Ising model on the Kekulé-distorted honeycomb lattice, with J₁, J₂, J₃, J₄ and J₅

The infinite Kekulé-distorted honeycomb lattice has sites (0,−2), (2,−2), (−2,0), (2,0), (−2,2), (0,2), repeated with periods (7,0) and (0,7), with metric R² = x² + xy + y². Each site has a spin σ = ±1, and H = Σ J σᵢσⱼ, counting each pair once, with couplings labelled by symmetry class.

class | R² | example | pairs per site
1 | 4 | (2,0) to (0,2) | 1
2 | 9 | (2,0) to (5,0) | 1/2
3 | 12 | (−2,0) to (0,2) | 1
4 | 16 | (−2,0) to (2,0) | 1/2
5 | 19 | (5,0) to (0,2) | 2

Bound the ground-state energy per site, E₀, for (J₁, J₂, J₃, J₄, J₅) = (4, 3, 4, 1, 3), (−6, −5, 4, 2, 1), (5, 1, 3, −4, −1) and (8, −7, −1, −9, −4).

With spatial averages C = ⟨σᵢσⱼ⟩, the energy per site is E = J₁C₁ + (1/2)J₂C₂ + J₃C₃ + (1/2)J₄C₄ + 2J₅C₅. An inequality that holds in every state of a small cluster can be averaged over all the cluster's symmetry images. That makes it a linear constraint on these moments in any configuration, periodic or not. Below, a, b, c, … are the values on a cluster's sites, in order, and brackets give the classes of their pairs. Each step adds a constraint that the last optimum violates, and minimizes E again. The steps were picked from a wider search, with the final certificate known.

For (4, 3, 4, 1, 3), E = 4C₁ + (3/2)C₂ + 4C₃ + (1/2)C₄ + 6C₅. Term by term, E ≥ −16 at the moments (C₁, C₂, C₃, C₄, C₅) = (−1, −1, −1, −1, −1).
On the equilateral triangle a (5,0), b (0,2), c (2,5) [all pairs in class 5], ⟨(a+b+c)²⟩ = 3 + 6C₅ ≥ 1, as the sum is odd, so L₁ = 1 + 3C₅ ≥ 0. It was −2 at the last optimum; now linear programming gives E ≥ −12 at (−1, −1, −1, −1, −1/3).
On the triangle a (2,0), b (−2,2), c (0,2) [ac, bc in class 1; ab in 3], (a+b+c)² ≥ 1 gives L₂ = 1 + 2C₁ + C₃ ≥ 0. It was −2; now E ≥ −8 at (0, −1, −1, −1, −1/3).
On (2,−2), (−2,0), (0,2) [all pairs in class 3], (a+b+c)² ≥ 1 gives L₃ = 1 + 3C₃ ≥ 0. It was −2; now E ≥ −20/3 at (−1/3, −1, −1/3, −1, −1/3).
On (2,0), (5,0), (0,2) [ac in 1; ab in 2; bc in 5], (a+b+c)² ≥ 1 gives L₄ = 1 + C₁ + C₂ + C₅ ≥ 0. It was −2/3; now E ≥ −17/3 at (−1/3, −1/3, −1/3, −1, −1/3).
On (−2,0), (2,0), (0,2) [bc in 1; ac in 3; ab in 4], (a+b+c)² ≥ 1 gives L₅ = 1 + C₁ + C₃ + C₄ ≥ 0. It was −2/3; now E ≥ −16/3 at (−1/3, −1/3, −1/3, −1/3, −1/3).
On a (0,−2), b (−2,0), c (2,0), d (−2,2), e (0,2) [ab, bd, ce, de in 1; ac, ad, be, cd in 3; ae, bc in 4], ⟨(a+b+c+d+e)²⟩ = 5 + 8C₁ + 8C₃ + 4C₄ ≥ 1, so L₆ = 1 + 2C₁ + 2C₃ + C₄ ≥ 0. It was −2/3; now E ≥ −5 at (−1/3, −1/3, −1/3, 1/3, −1/3).
The certificate is E + 5 = (3/2)L₁ + (3/4)L₂ + (3/4)L₃ + (3/2)L₄ + (1/2)L₆, in which no term is negative. From above, a search of periodic cells suggests σ = −1 only where 4x − y ≡ 1, 2, 3, 4, 5, 6, 8, 9, 11, 24, 26, 27 mod 28 (24-site cell). Per cell 16 of 24, 8 of 12, 16 of 24, 4 of 12 and 32 of 48 pairs are antiparallel, which matches the optimum, so E₀ = −5.
Relative to the ordering energy (a uniformly random configuration’s energy minus this one’s), 5, the gap went 220%, 140%, 60%, 33%, 13%, 6.7%, 0, and dropping one constraint reopens it to 60% (L₁), 10% (L₂), 30% (L₃), 20% (L₄) or 6.7% (L₆). For general couplings the multipliers are (4J₅ − J₂)/6 on L₁, (2J₁ − J₂ − 2J₄)/4 on L₂, (J₂ + 4J₃ − 2J₁ − 2J₄)/12 on L₃, J₂/2 on L₄ and J₄/2 on L₆. Varying J₅ alone, the proof holds for J₅ ≥ 3/4.

For (−6, −5, 4, 2, 1), E = −6C₁ − (5/2)C₂ + 4C₃ + C₄ + 2C₅. With L₁ to L₆, E ≥ −23/2 at (1, 1, −1/3, −1, −1/3).
On the sites of L₂, (a+b−c)² ≥ 1 gives L₇ = 1 − 2C₁ + C₃ ≥ 0. It was −4/3; now E ≥ −15/2 at (1/3, 1, −1/3, −1, −1/3).
On the sites of L₄, (b+c−a)² ≥ 1 gives L₈ = 1 − C₁ − C₂ + C₅ ≥ 0. It was −2/3; now E ≥ −37/6 at (1/3, 1, −1/3, −1, 1/3).
The certificate is E + 37/6 = (2/3)L₃ + 2L₇ + 2L₈ + (1/2)(1 − C₂) + (1 + C₄). Take σ = −1 only at (2,0), (5,0), (−2,2), (0,2), (5,2), (7,2), (−5,5), (0,5), (2,5), (7,5), (−5,7), (−2,7), with periods (14,0), (0,14) (24-site cell). Per cell 8 of 24, 0 of 12, 16 of 24, 12 of 12 and 16 of 48 pairs are antiparallel, which matches the optimum, so E₀ = −37/6.
Relative to the ordering energy, 37/6, the gap went 86%, 22%, 0, and dropping one constraint reopens it to 43% (L₇) or 22% (L₈). Dropping just L₃ costs nothing. As C₁ = 1/3 + (1/6)L₃ − (1/2)L₇, any configuration within ε of E₀ has 1/3 − (1/4)ε ≤ C₁ ≤ 1/3 + (1/4)ε.

For (5, 1, 3, −4, −1), E = 5C₁ + (1/2)C₂ + 3C₃ − 2C₄ − 2C₅. With L₁ to L₈, E ≥ −43/6 at (−1/3, −1, −1/3, 1, 1).
On (2,−2), (5,0), (0,2) [ac in 3; ab, bc in 5], (a−b+c)² ≥ 1 gives L₉ = 1 + C₃ − 2C₅ ≥ 0. It was −4/3; now E ≥ −13/2 at (−1, −1, 1, 1, 1).
On the sites of L₅, (b+c−a)² ≥ 1 gives L₁₀ = 1 + C₁ − C₃ − C₄ ≥ 0. It was −2; now E ≥ −35/6 at (−1/3, −1, −1/3, 1, 1/3).
The certificate is E + 35/6 = (7/3)L₂ + L₉ + (1/3)L₁₀ + (1/2)(1 + C₂) + (5/3)(1 − C₄). Take σ = −1 only at (−2,−5), (5,−5), (0,−2), (7,−2), (−2,0), (2,0), (0,2), (7,2), (−5,5), (2,5), (−2,7), (2,7), with periods (14,0), (0,14) (24-site cell). Per cell 16 of 24, 12 of 12, 16 of 24, 0 of 12 and 16 of 48 pairs are antiparallel, which matches the optimum, so E₀ = −35/6.
Relative to the ordering energy, 35/6, the gap went 23%, 11%, 0, and dropping one constraint reopens it to 9.5% (L₂), 23% (L₉) or 11% (L₁₀). For general couplings the multipliers are (J₁ + J₃ + J₅)/3 on L₂, −J₅ on L₉, (J₁ − 2J₃ − 2J₅)/3 on L₁₀, J₂/2 on (1 + C₂) and (4J₃ + 4J₅ − 2J₁ − 3J₄)/6 on (1 − C₄). Varying J₃ alone, the proof holds for 1/2 ≤ J₃ ≤ 7/2. Below 1/2 the structure is beaten by σ = −1 only where x − y ≡ 4, 5 mod 7 (6-site cell), with moments (−1, −1, 1, −1, 1).

For (8, −7, −1, −9, −4), E = 8C₁ − (7/2)C₂ − C₃ − (9/2)C₄ − 8C₅. With L₁ to L₁₀, E ≥ −16 at (−1, 1, 1, −1, 1).
On the sites of L₄, (a−b+c)² ≥ 1 gives L₁₁ = 1 + C₁ − C₂ − C₅ ≥ 0. It was −2; now E ≥ −32/3 at (−1/3, 1/3, −1/3, 1, 1/3).
On a (2,−2), b (7,−2), c (2,0), d (5,0), e (−2,2), f (0,2), g (5,2), k (0,5), l (2,5), add these lines, whose means follow the arrows:
  3(ac + bd) + 2(cf + dg) → 10C₁
  −(fk + gl) − 4cd → −6C₂
  af + bg → 2C₃
  −4ae → −4C₄
  −(cg + df + ek) − 2(ck + dl) − 3bc − 4ad → −14C₅
  cl + dk − 2ab → 0, in a further class 6, with R² = 25
  el − bf → 0, in a further class 7, with R² = 37
  de − bl → 0, in a further class 8, with R² = 39
  bk − eg → 0, in a further class 9, with R² = 49
Over 2⁹ states the least sum is −12, so L₁₂ = 6 + 5C₁ − 3C₂ + C₃ − 2C₄ − 7C₅ ≥ 0. It was −4/3; now E ≥ −55/6 at (−1/3, 2/3, −1/3, 1, 0).
The certificate is E + 55/6 = (1/24)L₂ + (13/6)L₁₀ + (1/8)L₁₁ + (9/8)L₁₂ + (1/12)(1 − C₄). Take σ = +1 only at (−2,−5), (−5,−2), (0,−2), (0,2), (5,2), (2,5), (−5,7), (−2,7), (2,7), (5,7), with periods (14,0), (0,14) (24-site cell). Per cell 16 of 24, 2 of 12, 16 of 24, 0 of 12 and 24 of 48 pairs are antiparallel, which matches the optimum, so E₀ = −55/6.
Relative to the ordering energy, 55/6, the gap went 75%, 16%, 0, and dropping one constraint reopens it to 47% (L₁₀), 0.26% (L₁₁) or 16% (L₁₂). Dropping just L₂ costs nothing. The simpler choice of σ = −1 only where x − y ≡ 4, 5 mod 7 (6-site cell) has moments (−1, −1, 1, −1, 1), so the certificate's nonzero term is 1 − C₄ = 2, and it lies (1/12)·2 = 1/6 above the lower bound.

The searches whose results were kept took 0.4 s.